Temple and Lehmann bounds for a sum of two powers in the p wave

In the continuum in three dimensions, H = −∇² + V(r) (ħ = 1, mass ½), with V(r) = r^(2/3) − 15/r^(2/3). Bound the lowest level E with ℓ = 1, using N-term polynomials in r times r² e^(−2.5r) or in r² times r² e^(−1.25r²) as reduced radial functions. Errors are relative to the kinetic energy.

Bounds are rounded outwards (lower ones down, upper ones up), and Temple's parameter ρ is rounded down. Errors and the gap come from the printed numbers.

Temple's bound, E ≥ ⟨H⟩ − σ²/(ρ − ⟨H⟩) with σ² = ⟨H²⟩ − ⟨H⟩², follows from (H − E)(H − ρ) ≥ 0. It needs a ρ above ⟨H⟩ and no higher than the rest of this sector's spectrum. Interval arithmetic shows V ≥ −1.808 − 12.5/r. That Coulomb potential, a constant plus −b/r with b = 12.5, adds −b²/(2n + 4)² to that constant for n nodes. It therefore has its second level at −1.808 − (12.5/6)² ≈ −6.148, so take ρ = −6.2. For reference, node counting gives −9.74984925 < E < −9.74984924, with a kinetic energy near 5.86. The tables give the N-term Ritz upper bound, that state's variance and Temple bound, and Lehmann's lower bound. Brackets give errors from the middle of the node count's interval.

For u = r² e^(−2.5r), Hu/u = 10/r − 15/r^(2/3) − 6.25 + r^(2/3). ⟨1/r⟩ = 5/4 = 1.25, ⟨1/r^(2/3)⟩ ≈ 1.1282479 and ⟨r^(2/3)⟩ ≈ 0.97829466, so ⟨H⟩ ≈ −9.69542. The square is 100/r² − 300/r^(5/3) + 225/r^(4/3) − 125/r + 187.5/r^(2/3) + 20/r^(1/3) + 9.0625 − 12.5r^(2/3) + r^(4/3), so ⟨H²⟩ ≈ 208.33333 − 507.71154 + 321.59849 − 156.25000 + 211.54648 + 20.96346 + 9.06250 − 12.22868 + 1.04300 ≈ 96.3570 and σ² ≈ 2.3558. Temple subtracts 2.3558/3.4954 ≈ 0.6740.
With u normalized and ru added, the matrices of 1, H and H² are S ≈ [[1, 1], [1, 1.2]], H ≈ [[−9.69542, −9.80849], [−9.80849, −10.6667]] and G ≈ [[96.357, 93.5843], [93.5843, 101.655]]. From the unrounded entries, Ritz's equation is λ² + 13.4213λ + 36.0599 ≈ 0. Lehmann's bound, the best Temple bound in the span, is the root below ρ of det(G − ρH − λ(H − ρS)), here λ² − 2.64213λ − 122.533 ≈ 0.
N | Ritz | its σ² | its Temple bound | Lehmann
1 | −9.695 (0.94%) | 2.356 | −10.37 (11%) | −10.37 (11%)
2 | −9.706 (0.75%) | 1.55 | −10.15 (6.8%) | −9.827 (1.3%)
3 | −9.7460 (0.066%) | 0.190 | −9.800 (0.86%) | −9.768 (0.31%)
4 | −9.74970 (0.0025%) | 0.0205 | −9.7555 (0.096%) | −9.7526 (0.047%)
6 | −9.749836 (0.00023%) | 0.00567 | −9.7515 (0.028%) | −9.75071 (0.015%)
8 | −9.7498449 (0.000074%) | 0.00270 | −9.75061 (0.013%) | −9.75023 (0.0065%)
At N = 8 (0.1 s), the Ritz state's innermost 1% of probability carries 97% of σ², and its outermost 1% carries under 1%. The node count's ρ = −5.24 would take Lehmann's bound to −9.75014 (0.0050%).

For u = r² e^(−1.25r²), Hu/u = −15/r^(2/3) + 12.5 + r^(2/3) − 6.25r². ⟨1/r^(2/3)⟩ ≈ 1.105029, ⟨r^(2/3)⟩ ≈ 0.9558491 and ⟨r²⟩ = 1, so ⟨H⟩ ≈ −9.36959. The square is 225/r^(4/3) − 375/r^(2/3) + 126.25 + 25r^(2/3) + 188.5r^(4/3) − 156.25r² − 12.5r^(8/3) + 39.0625r⁴, so ⟨H²⟩ ≈ 293.2719 − 414.3861 + 126.2500 + 23.8962 + 180.5250 − 156.2500 − 13.5412 + 54.6875 ≈ 94.453 and σ² ≈ 6.664. Temple subtracts 6.664/3.170 ≈ 2.102.
Adding r²u gives S ≈ [[1, 1], [1, 1.4]], H ≈ [[−9.36959, −9.53209], [−9.53209, −10.7851]] and G ≈ [[94.4533, 95.2282], [95.2282, 105.832]]. From the unrounded entries, Ritz's equation is λ² + 12.0959λ + 25.4782 ≈ 0. Lehmann's is λ² + 9.19167λ − 25.1689 ≈ 0.
N | Ritz | its σ² | its Temple bound | Lehmann
1 | −9.369 (6.5%) | 6.66 | −11.48 (30%) | −11.48 (30%)
2 | −9.37 (6.5%) | 6.47 | −11.42 (29%) | −11.40 (28%)
3 | −9.672 (1.3%) | 3.153 | −10.59 (14%) | −10.41 (11%)
4 | −9.675 (1.3%) | 3.07 | −10.56 (14%) | −10.41 (11%)
6 | −9.723 (0.46%) | 1.88 | −10.26 (8.7%) | −10.15 (6.8%)
8 | −9.737 (0.22%) | 1.29 | −10.11 (6.1%) | −10.04 (5.0%)
At N = 8 (0.1 s), the Ritz state's innermost 1% of probability carries 68% of σ², and its outermost 1% carries 3%.

With ρ = −6.2, the tables give at best −9.75023 ≤ E ≤ −9.7498449, a gap of 0.0066%.